Adsorbed layer on the centred square lattice, with V₁, V₂, V₂′, V₃ and ε_A

The infinite centred square lattice consists of the integer points (x, y), of type A where x + y is even and B where it is odd, with metric R² = x² + y². Each site has an occupation n = 0 or 1, and H = Σ V nᵢnⱼ, counting each pair once, with couplings labelled by symmetry class. A particle also costs ε_A on type A. The particles model adatoms on the top (A) and hollow (B) sites of an fcc(100) face, ignoring any lower symmetry of the substrate.

class | R² | example | pairs per site
1 | 1 | (0,0) to (1,0), A–B | 2
2 | 2 | (0,0) to (1,1), A–A | 1
2′ | 2 | (1,0) to (0,1), B–B | 1
3 | 4 | (0,0) to (2,0), A–A | 1

Bound the least energy per site E₀ at each coverage θ from 0 to 1, for (V₁, V₂, V₂′, V₃, ε_A) = (8, 9, 4, 8, 9), (3, 1, 2, 1, 2) and (4, 2, 4, 2, 1).

With spatial averages θ = ⟨n⟩ and P = ⟨nᵢnⱼ⟩, the energy per site is E = 2V₁P₁ + V₂P₂ + V₂′P₂′ + V₃P₃ + (1/2)ε_A θ_A. An inequality that holds in every state of a small cluster can be averaged over all the cluster's symmetry images. That makes it a linear constraint on these moments in any configuration, periodic or not. Below, a, b, c, … are the values on a cluster's sites, in order, and brackets give the classes of their pairs. Coexisting domains of two structures attain the chord between their points (θ, E). Kanamori's method proves a chord to be E₀ by writing E minus the chord as a sum of nonnegative terms. Overall θ = (θ_A + θ_B)/2.

For (8, 9, 4, 8, 9), E = (9/2)θ_A + 16P₁ + 9P₂ + 4P₂′ + 8P₃. A search of periodic cells suggests these structures, with moments (θ_A, θ_B, P₁, P₂, P₂′, P₃):
I: the empty lattice; (0, 0, 0, 0, 0, 0); θ = 0, E = 0
II: particles only at (1,0), with periods (2,0), (0,2) (4-site √2×√2 cell); (0, 1/2, 0, 0, 0, 0); θ = 1/4, E = 0
III: vacancies on type A and particles on type B; (0, 1, 0, 0, 1, 0); θ = 1/2, E = 4
IV: vacancies only at (0,0), (1,1), (1,3), with periods (2,2), (2,−2) (8-site 2×2 cell); (1/4, 1, 1/4, 0, 1, 0); θ = 5/8, E = 73/8
V: vacancies only where x − y ≡ 0 mod 4 (4-site cell); (1/2, 1, 1/2, 1/4, 1, 0); θ = 3/4, E = 33/2
VI: vacancies only at (0,0), with periods (2,2), (2,−2) (8-site 2×2 cell); (3/4, 1, 3/4, 1/2, 1, 1/2); θ = 7/8, E = 223/8
VII: the full lattice; (1, 1, 1, 1, 1, 1); θ = 1, E = 83/2

Chord I–II is exact, as E = (9/2)θ_A + 16P₁ + 9P₂ + 4P₂′ + 8P₃ ≥ 0.
On the right triangle a (0,0), b (1,0), c (0,1) [types ABB; ab, ac in class 1; bc in 2′], the integer N = a+b+c has ⟨N⟩ = θ_A + 2θ_B and ⟨N²⟩ = θ_A + 2θ_B + 4P₁ + 2P₂′, so (N−1)(N−2) ≥ 0 gives L₁ = 1 − θ_A − 2θ_B + 2P₁ + P₂′ ≥ 0.
Chord II–III is exact, as E − (16θ − 4) = 4L₁ + (1/2)θ_A + 8P₁ + 9P₂ + 8P₃ ≥ 0.
On (1,0), (0,1) [types BB; in class 2′], L₂ = ⟨(1−a)(1−b)⟩ = 1 − 2θ_B + P₂′ ≥ 0.
On the straight row a (0,0), b (1,0), c (2,0) [types ABA; ab, bc in 1; ac in 3], (a+b+c−1)(a+b+c−2) ≥ 0 gives L₃ = 1 − 2θ_A − θ_B + 2P₁ + P₃ ≥ 0.
Chord III–IV is exact, as E − (41θ − 33/2) = 4L₂ + 8L₃ + (9/2)(1 − θ_B) + 9P₂ ≥ 0.
On (0,0), (1,0) [types AB; in class 1], L₄ = ⟨(1−a)(1−b)⟩ = 1 − θ_A − θ_B + P₁ ≥ 0.
On the square a (1,−1), b (0,0), c (2,0), d (1,1) [types AAAA; ab, ac, bd, cd in 2; ad, bc in 3], N = a+b+c+d has ⟨N⟩ = 4θ_A and ⟨N²⟩ = 4θ_A + 8P₂ + 4P₃, so (N−1)(N−2) ≥ 0 gives L₅ = 1 − 4θ_A + 4P₂ + 2P₃ ≥ 0.
Chord IV–V is exact, as E − (59θ − 111/4) = 4L₂ + (7/2)L₃ + 9L₄ + (9/4)L₅ + 9(1 − θ_B) ≥ 0.
On (0,0), (2,0) [types AA; in class 3], L₆ = ⟨(1−a)(1−b)⟩ = 1 − 2θ_A + P₃ ≥ 0.
On the sites of L₅, N = a+b+c+d has ⟨N⟩ = 4θ_A and ⟨N²⟩ = 4θ_A + 8P₂ + 4P₃, so (N−2)(N−3) ≥ 0 gives L₇ = 3 − 8θ_A + 4P₂ + 2P₃ ≥ 0.
Chord V–VI is exact, as E − (91θ − 207/4) = 4L₂ + 16L₄ + (7/2)L₆ + (9/4)L₇ + (43/2)(1 − θ_B) ≥ 0.
On (0,0), (1,1) [types AA; in class 2], L₈ = ⟨(1−a)(1−b)⟩ = 1 − 2θ_A + P₂ ≥ 0.
Chord VI–VII is exact, as E − (109θ − 135/2) = 4L₂ + 16L₄ + 8L₆ + 9L₈ + (61/2)(1 − θ_B) ≥ 0.

So at chemical potential μ the ground state has θ = 1/4 for 0 < μ < 16, θ = 1/2 for 16 < μ < 41, θ = 5/8 for 41 < μ < 59, θ = 3/4 for 59 < μ < 91 and θ = 7/8 for 91 < μ < 109. A linear program at fixed θ also bounds E₀, starting from the range that the one-site moments leave each term alone (Fréchet's inequalities). The table gives its bound at the θ of II, III, IV, V and VI as larger clusters are admitted, and the worst gap there, relative to the 521/64 by which IV beats a random arrangement with the same θ, which has E = 1105/64.

θ | 1/4 | 1/2 | 5/8 | 3/4 | 7/8 | gap
each term alone (Fréchet) | 0 | 9/4 | 33/4 | 57/4 | 223/8 | 28%
plus L on ≤ 3 sites | 0 | 4 | 73/8 | 57/4 | 223/8 | 28%
plus L on ≤ 4 sites | 0 | 4 | 73/8 | 33/2 | 223/8 | 0

For (3, 1, 2, 1, 2), E = θ_A + 6P₁ + P₂ + 2P₂′ + P₃. The candidates are:
I: θ = 0, E = 0
II: θ = 1/4, E = 0
III: θ = 1/2, E = 2
VIII: vacancies only at (1,−1), (0,0), (−1,1), (1,1), (2,2), (0,3), with periods (3,3), (3,−3) (18-site 3×3 cell); (4/9, 8/9, 1/3, 2/9, 7/9, 1/9); θ = 2/3, E = 13/3
V: θ = 3/4, E = 23/4
VI: θ = 7/8, E = 33/4
VII: θ = 1, E = 11

Chord I–II is exact, as E = θ_A + 6P₁ + P₂ + 2P₂′ + P₃ ≥ 0.
On the square a (0,0), b (1,0), c (0,1), d (1,1) [types ABBA; ab, ac, bd, cd in 1; ad in 2; bc in 2′], N = a+b+c+d has ⟨N⟩ = 2θ_A + 2θ_B and ⟨N²⟩ = 2θ_A + 2θ_B + 8P₁ + 2P₂ + 2P₂′, so (N−1)(N−2) ≥ 0 gives L₉ = 1 − 2θ_A − 2θ_B + 4P₁ + P₂ + P₂′ ≥ 0.
Chord II–III is exact, as E − (8θ − 2) = L₁ + L₉ + P₃ ≥ 0.
On the sites of L₉, N = a+b+c+d has ⟨N⟩ = 2θ_A + 2θ_B and ⟨N²⟩ = 2θ_A + 2θ_B + 8P₁ + 2P₂ + 2P₂′, so (N−2)(N−3) ≥ 0 gives L₁₀ = 3 − 4θ_A − 4θ_B + 4P₁ + P₂ + P₂′ ≥ 0.
Chord III–VIII is exact, as E − (14θ − 5) = L₂ + L₃ + L₁₀ ≥ 0.
On a (1,−1), b (0,0), c (1,0), d (2,0), e (3,0), f (0,1), g (1,1) [types AABABBA], add these lines, whose means follow the arrows:
  −2(a + g) − 3d − 5b → −12θ_A
  −5(c + f) → −10θ_B
  2(bc + bf) + ac + cd + cg + de + fg → 9P₁
  ab + bg → 2P₂
  2cf → 2P₂′
  ag + bd → 2P₃
  af + df − (ae + eg) → 0, in a further class 4, with R² = 5
Over 2⁷ states the least sum is −9, so L₁₁ = 9 − 12θ_A − 10θ_B + 9P₁ + 2P₂ + 2P₂′ + 2P₃ ≥ 0.
Chord VIII–V is exact, as E − (17θ − 7) = L₂ + (3/2)L₄ + (1/2)L₁₁ ≥ 0.
Chord V–VI is exact, as E − (20θ − 37/4) = 2L₂ + 6L₄ + (1/2)L₆ + (1/4)L₇ ≥ 0.
Chord VI–VII is exact, as E − (22θ − 11) = 2L₂ + 6L₄ + L₆ + L₈ + (1 − θ_B) ≥ 0.
So θ = 1/4 for 0 < μ < 8, θ = 1/2 for 8 < μ < 14, θ = 2/3 for 14 < μ < 17, θ = 3/4 for 17 < μ < 20 and θ = 7/8 for 20 < μ < 22.

For (4, 2, 4, 2, 1), E = (1/2)θ_A + 8P₁ + 2P₂ + 4P₂′ + 2P₃. The candidates are:
I: θ = 0, E = 0
II: θ = 1/4, E = 0
IX: particles only at (0,0), (1,0), (1,2), with periods (2,2), (2,−2) (8-site 2×2 cell); (1/4, 1/2, 1/8, 0, 0, 0); θ = 3/8, E = 9/8
X: particles only at (0,0), (1,0), (1,2), (1,3), with periods (2,2), (2,−2) (8-site 2×2 cell); (1/2, 1/2, 1/4, 1/4, 0, 0); θ = 1/2, E = 11/4
XI: vacancies only at (0,0), (1,0), (1,2), with periods (2,2), (2,−2) (8-site 2×2 cell); (3/4, 1/2, 3/8, 1/2, 0, 1/2); θ = 5/8, E = 43/8
XII: vacancies only at (1,0), with periods (2,0), (0,2) (4-site √2×√2 cell); (1, 1/2, 1/2, 1, 0, 1); θ = 3/4, E = 17/2
XIII: vacancies only where 2x + y ≡ 0 mod 5 (10-site √5×√5 cell); (4/5, 4/5, 3/5, 3/5, 3/5, 3/5); θ = 4/5, E = 10
VI: θ = 7/8, E = 99/8
VII: θ = 1, E = 33/2

Chord I–II is exact, as E = (1/2)θ_A + 8P₁ + 2P₂ + 4P₂′ + 2P₃ ≥ 0.
Chord II–IX is exact, as E − (9θ − 9/4) = (1/2)L₁ + (7/4)L₉ + (1/4)P₂ + (7/4)P₂′ + 2P₃ ≥ 0.
On a (0,0), b (1,0), c (2,0), d (0,1), e (0,2), f (2,2) [types ABABAA], add:
  f − (c + e) − 2a → −3θ_A
  −2(b + d) → −4θ_B
  2(ab + ad) + bc + de → 6P₁
  3bd → 3P₂′
  ac + ae → 2P₃
  be + cd − (bf + df) → 0, in class 4
Over 2⁶ states the least sum is −2, so L₁₂ = 2 − 3θ_A − 4θ_B + 6P₁ + 3P₂′ + 2P₃ ≥ 0.
On a (0,−1), b (1,−1), c (−1,0), d (0,0), e (1,0), f (2,0), g (0,1), k (1,1) [types BABABABA], add:
  −3(b + k) − 4(d + f) → −14θ_A
  −2(a + g) − 4e → −8θ_B
  2(be + de + ef + ek) + ab + ad + dg + gk → 12P₁
  2(bd + bf + dk + fk) → 8P₂
  ac + ae + cg + eg → 4P₂′
  2(bk + df) → 4P₃
  af + fg − (bc + ck) → 0, in class 4
Over 2⁸ states the least sum is −6, so L₁₃ = 3 − 7θ_A − 4θ_B + 6P₁ + 4P₂ + 2P₂′ + 2P₃ ≥ 0.
Chord IX–X is exact, as E − (13θ − 15/4) = (7/4)L₁ + (1/4)L₅ + (1/2)L₁₂ + (1/4)L₁₃ + (1/4)P₂′ ≥ 0.
On a (0,0), b (1,0), c (2,0), d (0,1), e (2,1), f (0,2), g (1,2), k (2,2) [types ABABBABA], add:
  −3(a + c + f + k) → −12θ_A
  −3(b + d + e + g) → −12θ_B
  ab + ad + bc + ce + df + ek + fg + gk → 8P₁
  bd + be + dg + eg → 4P₂′
  ac + af + ck + fk → 4P₃
Over 2⁸ states the least sum is −10, so L₁₄ = 5 − 6θ_A − 6θ_B + 4P₁ + 2P₂′ + 2P₃ ≥ 0.
On a cluster of 8 sites, optimized weights (not listed), checked on all 2⁸ states, give L₁₅ = 19 − 28θ_A − 26θ_B + 24P₁ + 8P₂ + 10P₂′ + 4P₃ ≥ 0.
Chord X–XI is exact, as E − (21θ − 31/4) = (1/2)L₂ + (1/2)L₁₄ + (1/4)L₁₅ ≥ 0.
On a (0,0), b (1,0), c (2,0), d (0,1), e (1,1), f (2,1), g (0,2), k (1,2) [types ABABABAB], add:
  −3(c + g) − 4a − 5e → −15θ_A
  −3(b + d + f + k) → −12θ_B
  ab + ad + bc + be + cf + de + dg + ef + ek + gk → 10P₁
  ae + ce + eg → 3P₂
  bf + dk + fk → 3P₂′
  ac + ag → 2P₃
Over 2⁸ states the least sum is −11, so L₁₆ = 11 − 15θ_A − 12θ_B + 10P₁ + 3P₂ + 3P₂′ + 2P₃ ≥ 0.
Chord XI–XII is exact, as E − (25θ − 41/4) = (5/4)L₂ + (1/4)L₈ + (1/4)L₁₀ + (1/2)L₁₄ + (1/2)L₁₆ ≥ 0.
On a (0,0), b (1,0), c (2,0), d (0,1), e (1,1), f (2,1), g (1,2) [types ABABABB], add:
  −4e − 5(a + c) → −14θ_A
  2g − 4(d + f) − 5b → −11θ_B
  2(ab + bc) + ad + be + cf + de + ef → 9P₁
  ae + ce → 2P₂
  bd + bf → 2P₂′
  2ac → 2P₃
  df − bg → 0, in a further class 3′, with R² = 4
  af + cd − (ag + cg) → 0, in class 4
Over 2⁷ states the least sum is −11, so L₁₇ = 11 − 14θ_A − 11θ_B + 9P₁ + 2P₂ + 2P₂′ + 2P₃ ≥ 0.
Chord XII–XIII is exact, as E − (30θ − 14) = 3L₂ + (7/2)L₄ + L₆ + L₈ + (1/2)L₁₇ ≥ 0.
On the centred square a (1,−1), b (0,0), c (1,0), d (2,0), e (1,1) [types AABAA; ac, bc, cd, ce in 1; ab, ad, be, de in 2; ae, bd in 3], N = a+b+c+d+e has ⟨N⟩ = 4θ_A + θ_B and ⟨N²⟩ = 4θ_A + θ_B + 8P₁ + 8P₂ + 4P₃, so (N−3)(N−4) ≥ 0 gives L₁₈ = 6 − 12θ_A − 3θ_B + 4P₁ + 4P₂ + 2P₃ ≥ 0.
Chord XIII–VI is exact, as E − ((95/3)θ − 46/3) = 4L₂ + (22/3)L₄ + (5/3)L₆ + (4/3)L₈ + (1/6)L₁₈ ≥ 0.
Chord VI–VII is exact, as E − (33θ − 33/2) = 4L₂ + 8L₄ + 2L₆ + 2L₈ + (1/2)(1 − θ_B) ≥ 0.
So θ = 1/4 for 0 < μ < 9, θ = 3/8 for 9 < μ < 13, θ = 1/2 for 13 < μ < 21, θ = 5/8 for 21 < μ < 25, θ = 3/4 for 25 < μ < 30, θ = 4/5 for 30 < μ < 95/3 and θ = 7/8 for 95/3 < μ < 33.

The searches whose results were kept took 1 s.